Magnetization curves of an Ising model on the fcc lattice, with J₁, J₂, J₃ and J₅

The infinite fcc lattice consists of the integer points (x, y, z) with x + y + z even, with metric R² = x² + y² + z². Each site has a spin σ = ±1, and H = Σ J σᵢσⱼ, counting each pair once, with couplings labelled by symmetry class.

class | R² | example | pairs per site
1 | 2 | (0,0,0) to (1,1,0) | 6
2 | 4 | (0,0,0) to (2,0,0) | 3
3 | 6 | (0,0,0) to (2,1,1) | 12
5 | 10 | (0,0,0) to (3,1,0) | 12

Bound the least energy per site E₀ at each magnetization M from 0 to 1/2, for (J₁, J₂, J₃, J₅) = (12, 6, 2, 1).

With spatial averages M = ⟨σ⟩ and C = ⟨σᵢσⱼ⟩, the energy per site is E = 6J₁C₁ + 3J₂C₂ + 12J₃C₃ + 12J₅C₅. An inequality that holds in every state of a small cluster can be averaged over all the cluster's symmetry images. That makes it a linear constraint on these moments in any configuration, periodic or not. Below, a, b, c, … are the values on a cluster's sites, in order, and brackets give the classes of their pairs. Coexisting domains of two structures attain the chord between their points (M, E). Kanamori's method proves a chord to be E₀ by writing E minus the chord as a sum of nonnegative terms.

For (12, 6, 2, 1), E = 72C₁ + 18C₂ + 24C₃ + 12C₅. A search of periodic cells suggests these structures, with moments (M, C₁, C₂, C₃, C₅):
I: σ = −1 only where y ≡ 0 mod 2 (2-site cell, L1₀ order); (0, −1/3, 1, −1/3, −1/3); E = −18
II: σ = −1 only at (0,0,0), (1,1,0), (1,1,2), with periods (2,2,0), (2,0,2), (0,2,2) (8-site cell); (1/4, −1/6, 1/2, −1/6, −1/6); E = −9
III: σ = −1 only at (0,0,0), with periods (2,0,0), (0,2,0), (0,0,2) (4-site cell, L1₂ order); (1/2, 0, 1, 0, 0); E = 18

On the 8-site cluster a (1,0,−1), b (1,−1,0), c (0,0,0), d (2,0,0), e (1,1,0), f (0,−1,1), g (1,0,1), k (0,1,1) [ab, ac, ad, ae, bc, bd, bf, bg, ce, cf, cg, ck, de, dg, eg, ek, fg, gk in class 1; ag, be, cd, fk in 2; af, ak, bk, df, dk, ef in 3], ⟨(a+b+c+d+e+f+g+k−1)²⟩ = 9 − 16M + 36C₁ + 8C₂ + 12C₃ ≥ 1, as the sum is odd, so L₁ = 2 − 4M + 9C₁ + 2C₂ + 3C₃ ≥ 0.
On the 8-site cluster a (0,0,0), b (2,0,0), c (−1,1,0), d (1,1,0), e (−1,0,1), f (1,0,1), g (0,1,1), k (2,1,1), add these lines, whose means follow the arrows:
  −(a + b + c + d + e + f + g + k) → −8M
  ac + ad + ae + af + ag + bd + bf + bk + ce + cg + df + dg + dk + eg + fg + fk → 16C₁
  ab + cd + ef + gk → 4C₂
  ak + bg + cf + de → 4C₃
  bc + be + ck + ek → 4C₅
Over 2⁸ states the least sum is −4, so L₂ = 1 − 2M + 4C₁ + C₂ + C₃ + C₅ ≥ 0.
On a (0,1,−1), b (1,−1,0), c (0,0,0), d (2,0,0), e (1,1,0), f (−1,0,1), g (1,0,1), k (0,1,1), add:
  −(a + b + c + d + e + f + g + k) → −8M
  ac + ae + bc + bd + bg + ce + cf + cg + ck + de + dg + eg + ek + fk + gk → 15C₁
  ak + be + cd + fg → 4C₂
  ab + ad + af + ag + bf + bk + dk + ef → 8C₃
  df → C₅
Over 2⁸ states the least sum is −4, so L₃ = 4 − 8M + 15C₁ + 4C₂ + 8C₃ + C₅ ≥ 0.
Chord I–II is exact, as E − (36M − 18) = (6/5)L₁ + (54/5)L₂ + (6/5)L₃ ≥ 0.
On the sites of L₁, ⟨(a+b+c+d+e+f+g+k−3)²⟩ = 17 − 48M + 36C₁ + 8C₂ + 12C₃ ≥ 1, so L₄ = 4 − 12M + 9C₁ + 2C₂ + 3C₃ ≥ 0.
On the sites of L₂, add:
  −3(a + b + c + d + e + f + g + k) → −24M
  ac + ad + ae + af + ag + bd + bf + bk + ce + cg + df + dg + dk + eg + fg + fk → 16C₁
  ab + cd + ef + gk → 4C₂
  ak + bg + cf + de → 4C₃
  bc + be + ck + ek → 4C₅
Over 2⁸ states the least sum is −8, so L₅ = 2 − 6M + 4C₁ + C₂ + C₃ + C₅ ≥ 0.
On the sites of L₃, add:
  −3(a + b + c + d + e + f + g + k) → −24M
  ac + ae + bc + bd + bg + ce + cf + cg + ck + de + dg + eg + ek + fk + gk → 15C₁
  ak + be + cd + fg → 4C₂
  ab + ad + af + ag + bf + bk + dk + ef → 8C₃
  df → C₅
Over 2⁸ states the least sum is −8, so L₆ = 8 − 24M + 15C₁ + 4C₂ + 8C₃ + C₅ ≥ 0.
Chord II–III is exact, as E − (108M − 36) = (6/5)L₄ + (54/5)L₅ + (6/5)L₆ ≥ 0.

So in a field, with energy E − hM, M = 0 for 0 < h < 36 and M = 1/4 for 36 < h < 108. A linear program at fixed M also bounds E₀, starting from the range that the one-site moment leaves each term alone (Fréchet's inequalities). The table gives its bound at the M of I, II and III as larger clusters are admitted, and the worst gap there, relative to the 18 by which I beats a random arrangement with the same M, which has E = 0.

M | 0 | 1/4 | 1/2 | gap
each term alone (Fréchet) | −126 | −63 | 0 | 600%
plus L on ≤ 8 sites | −18 | −9 | 18 | 0

The searches whose results were kept took 0.6 s, with candidate clusters and inequalities already listed.